Temple and Schur bounds for Cr₃Ni₂ as a centred tetrahedron

Sites 1, 2, 3 are Cr³⁺ (s = 3/2); sites 4, 5 are Ni²⁺ (s = 1). H = Σ J Sᵢ·Sⱼ over 10 bonds (model values, cm⁻¹):
J = 20 on 1–4, 2–4, 3–4
J = 16 on 1–5, 3–5
J = 12 on 2–5, 4–5
J = 8 on 1–3
J = 6 on 1–2, 2–3
Bound E(S), the lowest energy of total spin S, and find the ground state's spin.

Bounds are rounded outwards (lower ones down, upper ones up), and the squared elements w and the terms of Schur's sum are rounded up. Errors and differences come from the printed numbers.

With S(…) summing spins, H is H₀ = 8 S₁·S₃ + 6 S(1,3)·S₂ + 20 S(1,2,3)·S₄ + 16 S(1,2,3,4)·S₅ plus V = −4 S₂·S₅ − 4 S₄·S₅. If S(1,3), S(1,2,3) and S(1,2,3,4) have spins a, b and c, H₀ has Kambe's levels ε = a(a+1) − 7 b(b+1) + 2 c(c+1) + 8 S(S+1) − 77.25. Piece by piece,
  −4 S₂·S₅ ≥ −4×(3/2)×1 = −6
  −4 S₄·S₅ ≥ −4×1×1 = −4
So V ≥ −6 − 4 = −10.

By Weyl, a sector's nth level is at least its nth ε − 10; ρ is this bound for n = 2. Its first Kambe state has ⟨H⟩ = η ≥ E, where each bond of V adds J × projection factors × the dot product of the groups it joins. V's squared elements w to other states follow from 6j symbols, and only nonzero ones are listed. Temple gives E ≥ η − Σw/(ρ − η) if η < ρ. The Schur complement gives E ≥ L if L < ρ and Σ w/(ε − 10 − L) ≤ η − L.

S = 5/2, 24 multiplets: (a, b, c) = (3, 9/2, 7/2) at ε = −137, (2, 7/2, 5/2) at −94, (3, 7/2, 5/2) at −88, (2, 7/2, 7/2) at −80, …
  η = −137 − 4×(11/27)×(−9/2) − 4×(−2/9)×(−9/2) = −401/3, between −133.66667 and −133.66666, and ρ = −104.
  To (3, 7/2, 5/2) at −88: w = 4²×25/28 < 14.286
  To (3, 7/2, 7/2) at −74: w = 4²×5/63 < 1.2699
  Temple: E ≥ −133.66667 − 15.5559/29.66666 ≥ −134.192.
  Schur: L = −134.088 works, as 14.286/36.088 + 1.2699/50.088 ≤ 0.39587 + 0.02536 = 0.42123 ≤ 0.42133.

S = 3/2, 24 multiplets: (a, b, c) = (2, 7/2, 5/2) at ε = −134, (3, 7/2, 5/2) at −128, (1, 5/2, 3/2) at −99, (2, 5/2, 3/2) at −95, …
  η = −134 − 4×(27/49)×(−7/2) − 4×(−2/7)×(−7/2) = −912/7, between −130.2858 and −130.2857, and ρ = −138.
  To (2, 5/2, 3/2) at −95: w = 4²×24/35 < 10.98
  To (2, 5/2, 5/2) at −85: w = 4²×32/245 < 2.09
  Temple fails, as η ≥ ρ.
  Schur: L = −138.001 works, as 10.98/33.001 + 2.09/43.001 ≤ 0.3328 + 0.0487 = 0.3815 ≤ 7.7152. Only L < ρ stops L from rising, although V doesn't couple the first state to the second.

S = 1/2, 15 multiplets: (a, b, c) = (1, 5/2, 3/2) at ε = −123, (2, 5/2, 3/2) at −119, (3, 5/2, 3/2) at −113, (0, 3/2, 1/2) at −96, …
  η = −123 − 4×(21/25)×(−5/2) − 4×(−2/5)×(−5/2) = −118.6, and ρ = −129.
  To (1, 3/2, 1/2) at −94: w = 4²×3/10 = 4.8
  To (1, 3/2, 3/2) at −88: w = 4²×6/25 = 3.84
  Temple fails, as η ≥ ρ.
  Schur: L = −129.001 works, as 4.8/25.001 + 3.84/31.001 ≤ 0.192 + 0.1239 = 0.3159 ≤ 10.401. Only L < ρ stops L from rising, although V doesn't couple the first state to the second.

Diagonalization certifies −133.99138 ≤ E(5/2) ≤ −133.99137. Errors from that upper end, relative to η − E ≈ −133.66666 + 133.99137 = 0.32471, with Schur and Ritz keeping the lowest Kambe states exactly:
  Weyl: ≥ −147 (4006%)
  Temple: ≥ −134.192 (62%)
  1 to 2 states: ≥ −134.088 (30%), ≤ −133.66666 (100%)
  3 states: ≥ −133.9954 (1.2%), ≤ −133.976 (4.7%)
  5 states: ≥ −133.99184 (0.14%), ≤ −133.9888 (0.79%)
  9 states: ≥ −133.99139 (<0.01%), ≤ −133.99129 (0.025%)

For other spins Weyl gives E(7/2) ≥ −91 from (3, 9/2, 7/2), E(9/2) ≥ −19 from (3, 9/2, 7/2), E(11/2) ≥ 87 from (3, 9/2, 9/2), and no less for the rest. That leaves S = 3/2 and 5/2 open. With every sector diagonalized, E(5/2) ≤ −133.99137 and any other spin has E ≥ −130.6231, so 5/2 is lowest, by at least 3.36827 cm⁻¹.